Quantum bond vibrations in a C₁₄H₁₀²⁺ skeleton with two five-membered rings and one six-membered ring

In a Su–Schrieffer–Heeger model without Coulomb terms, 12 π electrons in all, each of spin ½, move on 14 carbon atoms, bonded along 1–2–3–4–5–6–7–8–9–10–11–12–13–14–3, 4–12, 5–9. The one-electron matrix h has −t on each of the 16 bonds, and each t is the coordinate of its own untruncated oscillator, with the potential (t − 1)²/κ and the quantum ω. In units of an unstrained bond's hopping, κ = 1 and ω = 0.1. Enclose the ground energy E, counted from the free oscillators' zero-point energy.

Bounds are rounded outwards (lower ones down, upper ones up), and both terms of a bond's energy are rounded so as to lower it. The tables' gaps come from the printed numbers.

At t = 1, det(x + h) = (x − 1)(x + 1)(x¹² − 15x¹⁰ + 82x⁸ − 4x⁷ − 202x⁶ + 30x⁵ + 219x⁴ − 64x³ − 76x² + 36x − 4). The occupied Hückel levels are −2.498, −2.008, −1.553, −1.169, −1.000, −0.711, which before rounding give −17.879. A Lewis structure that doubles 1–2, 3–14, 4–5, 6–7, 8–9, 10–11, at t = 2, gives E ≤ −6·3 = −18.

At any geometry the electrons' energy is at least −tr|X| − 2μ, with X = h − μ, and tr|X| ≤ tr(A + XA⁻¹X)/2 for every matrix A > 0. That is quadratic in the t's, so H lies above a set of softened harmonic oscillators. For μ = 0 and a diagonal A, each atom adds −A/2. A bond gains −ct², with c the mean of 1/A on its two atoms, and its ground energy is −c/(1 − κc) + (ω/2)(√(1 − κc) − 1).
A = 2.5, as in McClelland's bound, gives E ≥ −14·1.25 − 16(0.6667 + 0.0113) = −28.348. Better, take A = 1.9 on the one atom with one bond, 2.4 on the eight atoms with two bonds and 2.8 on the five atoms with three bonds:
one bond of type 1–2: c = 215/456, 1 − κc = 241/456, energy −0.8922 − 0.0137
four bonds of type 2–2: c = 5/12, 1 − κc = 7/12, energy −0.7143 − 0.0119
seven bonds of type 2–3: c = 65/168, 1 − κc = 103/168, energy −0.6311 − 0.0109
four bonds of type 3–3: c = 5/14, 1 − κc = 9/14, energy −0.5556 − 0.01
So E ≥ −(1·1.9 + 8·2.4 + 5·2.8)/2 − 1·0.9059 − 4·0.7262 − 7·0.642 − 4·0.5656 = −28.1171.

From above, relaxing the bonds to t = 1 + κp, with p the bond order, moves the levels to −3.80, −3.07, −2.50, −1.95, −1.69, −1.28, at an elastic cost of 5.403. From the unrounded levels, that determinant gives E ≤ −23.194, and mixing in states with one phonon and one electron–hole pair gives E ≤ −23.279 (30 ms). The unrounded levels' HOMO–LUMO gap goes from 0.425 to 0.973. The tables give upper minus lower bound relative to the upper bound's gain over Hückel, here 5.400. The choice A = |X|, with μ at the Fermi level, makes the inequality exact at one geometry. At the relaxed one its diagonal is 1.73, 2.29, 2.27, 2.35, 2.36, 1.95, 2.18, 1.89, 2.43, 2.09, 2.13, 2.40, 2.01, 2.12. The first two rows are worked above, and the last bound is a separate certificate with a full matrix A.
A | E ≥ | gap
a number | −28.348 | 94%
by number of bonds | −28.1171 | 90%
|X| with every t ≈ 1.56 | no bound: the oscillators are unstable | undefined
|X| at the relaxed geometry | no bound: the oscillators are unstable | undefined
optimized (0.1 s) | −23.638 | 6.6%

The optimized A leaves frequencies of 0.12, 0.21, 0.30, 0.37, 0.39, 0.40, 0.50, 0.53, 0.59, 0.62, 0.63, 0.66, 0.70, 0.72, 0.75, 0.77 times ω. Against the determinant it loses 0.444, 13% of that in the potential's minimum and 87% in zero-point energy, while the phonon admixture gains 0.085. Uncertified:
bonds | Hückel p | relaxed t | mean t in the lower bound
1–2 | 0.78 | 1.84 | 1.82
2–3 | 0.54 | 1.49 | 1.49
3–4 | 0.38 | 1.35 | 1.37
3–14 | 0.54 | 1.54 | 1.51
4–5 | 0.67 | 1.75 | 1.68
4–12 | 0.40 | 1.35 | 1.38
5–6 | 0.41 | 1.33 | 1.40
5–9 | 0.42 | 1.37 | 1.37
6–7 | 0.68 | 1.74 | 1.66
7–8 | 0.59 | 1.56 | 1.58
8–9 | 0.48 | 1.48 | 1.47
9–10 | 0.66 | 1.71 | 1.65
10–11 | 0.55 | 1.48 | 1.55
11–12 | 0.68 | 1.75 | 1.67
12–13 | 0.47 | 1.40 | 1.42
13–14 | 0.67 | 1.73 | 1.70

one change | range of relaxed t | E ≥, relaxed A | E ≥, optimized A | E ≤ | gap
ω = 0.03 | as above | unstable | −23.358 | −23.221 | 2.6%
ω = 0.3 | as above | unstable | −24.350 | −23.418 | 17%
ω = 0.5 | as above | unstable | −24.979 | −23.530 | 26%
ω = 1 | as above | unstable | −26.358 | −23.749 | 44%
κ = 0.1 | 1.04 to 1.08 | −18.460 | −18.459 | −18.415 | 8.2%
κ = 0.2 | 1.07 to 1.16 | −19.039 | −19.036 | −18.953 | 7.7%
κ = 0.3 | 1.11 to 1.24 | −19.617 | −19.611 | −19.490 | 7.5%
κ = 1.2 | 1.38 to 2.02 | unstable | −24.813 | −24.372 | 6.8%
κ = 1.5 | 1.45 to 2.29 | unstable | −26.608 | −26.020 | 7.2%